Ground-state energy in 7 dimensions of matter with the softened repulsion 1/(r² + 1)⁴

Identical classical particles lie in 7 dimensions at mean density 1, with the pair energy v(r) = 1/(r² + 1)⁴. Bound e₀, the infimum of the energy per particle e over all periodic configurations, with any cell and any number of particles in it.

Bounds are rounded outwards (lower ones down, upper ones up). Gaps come from the printed bounds, and shares of the slack are rounded so that they add up.

The potential is a mixture of Gaussians, v = ∫ exp(−τr²) dμ with dμ = τ³ exp(−τ) dτ/Γ(4). Each is positive and has a positive transform, so it contributes at least the larger of 0 and [(π/τ)^(7/2) − 1]/2. So split v at τ = π into the narrow part s and the wide part w, with ŵ(k) = ∫₀^π (π/τ)^(7/2) exp(−π²k²/τ) dμ. Poisson summation gives
e = b + ½ Σ n s(r) + ½ Σ m ŵ(k),
where n is the mean number of partners at distance r, m ≥ 0 is the Bragg intensity at |k| > 0 (1 for each reciprocal vector of a lattice), and transforms use exp(−2πik·x). Both sums are nonnegative, as in Onsager's argument, so e₀ ≥ b = [ŵ(0) − w(0)]/2 ≈ (16.03696385 − 0.3844563)/2, which rounds down to 7.82625377.

The lowest six of 8 crystals, with both sums taken over all shells and their tails bounded:
crystal | first two r (n) | ½ Σ n s | first two k (m) | ½ Σ m ŵ | e, at most
D₇⁺ | 1.323 (64), 1.414 (84) | 0.02358 | 1.323 (64), 1.414 (84) | 0.03131 | 7.88115
E₇* | 1.287 (56), 1.486 (126) | 0.024760 | 1.346 (126), 1.903 (756) | 0.032386 | 7.88340
E₇ | 1.346 (126), 1.903 (756) | 0.024344 | 1.287 (56), 1.486 (126) | 0.033214 | 7.88382
D₇* | 1.104 (14), 1.461 (128) | 0.0335539 | 1.281 (84), 1.811 (574) | 0.0416824 | 7.90150
D₇ | 1.281 (84), 1.811 (574) | 0.03056 | 1.104 (14), 1.461 (128) | 0.04812 | 7.90494
A₇* | 1.085 (16), 1.421 (56) | 0.04004 | 1.219 (56), 1.724 (420) | 0.05129 | 7.91759

The sums can't both be small. For any radial Schwartz function g, Σ n g(r) − Σ m ĝ(k) = ĝ(0) − g(0), so g ≤ s and ĝ ≥ −ŵ give Cohn and Kumar's bound e₀ ≥ b + [ĝ(0) − g(0)]/2. One shell, the same in r and k, satisfies this identity for every cubic in x = πr² times e⁻ˣ if 8x² − 66x + 99 = 0 and n = m = eˣ/((4/7)x − 1). The larger root is x = 6.279, so r = 1.4138 and n = 206.1. A cubic can thus gain at most (206.1/2)(0.0001945 + 0.0002529), which rounds up to 0.0462. With x = πr² and y = πk², the transform takes x, x², x³ times e⁻ˣ to 3.5 − y, 15.75 − 9y + y², 86.625 − 74.25y + 16.5y² − y³ times e⁻ʸ. So
g = (−0.0679 + 0.00299x + 0.0143x² − 0.00166x³) e⁻ˣ has
ĝ = (0.0239925 − 0.008435y − 0.01309y² + 0.00166y³) e⁻ʸ.
Interval arithmetic proves both inequalities for this pair, which gains 0.04594625: e₀ ≥ 7.8722.

Optimized polynomials, verified in the same way. Gaps are relative to the correlation energy, 0.2363, by which the upper bound undercuts the 8.1174 of uncorrelated particles. The shells (uncertified) are the first with a weight over 0.001 in the relaxed optimum, the cheapest n, m ≥ 0 that obey Poisson's formula to that degree. No configuration need have them.
degree | r (n) | k (m) | lower bound | gap | seconds
3 | 1.414 (206) | 1.414 (206) | 7.87236 | 3.7% | 0.1
7 | 1.374 (154), 2.037 (1574) | 1.374 (154), 2.037 (1574) | 7.87823 | 1.2% | 0.2
11 | 1.368 (147), 1.988 (1161) | 1.368 (147), 1.988 (1161) | 7.87911 | 0.86% | 0.3
19 | 1.366 (145), 1.972 (1041) | 1.366 (145), 1.972 (1041) | 7.87936 | 0.76% | 0.3
31 | 1.366 (145), 1.971 (1031) | 1.366 (145), 1.971 (1031) | 7.87937 | 0.75% | 0.6
So 7.87937 ≤ e₀ ≤ 7.88115.

On the D₇⁺ crystal, the slack n (s − g)/2 or m (ŵ + ĝ)/2 of the last g is shared as 24.5% at r = 1.323, 19.9% at r = 1.414, 1.5% at r = 1.936, 28.1% at k = 1.323, 22.2% at k = 1.414, 1.5% at k = 1.936 and 2.3% farther out.

With the g of degree 31, Σ n (s − g) is at most twice the gap of 0.00178 in any configuration at least as good as the best crystal here. For r ≤ 1.1, s − g ≥ 0.002, so a particle averages at most 1.8 partners there, where an ideal gas has 9.2.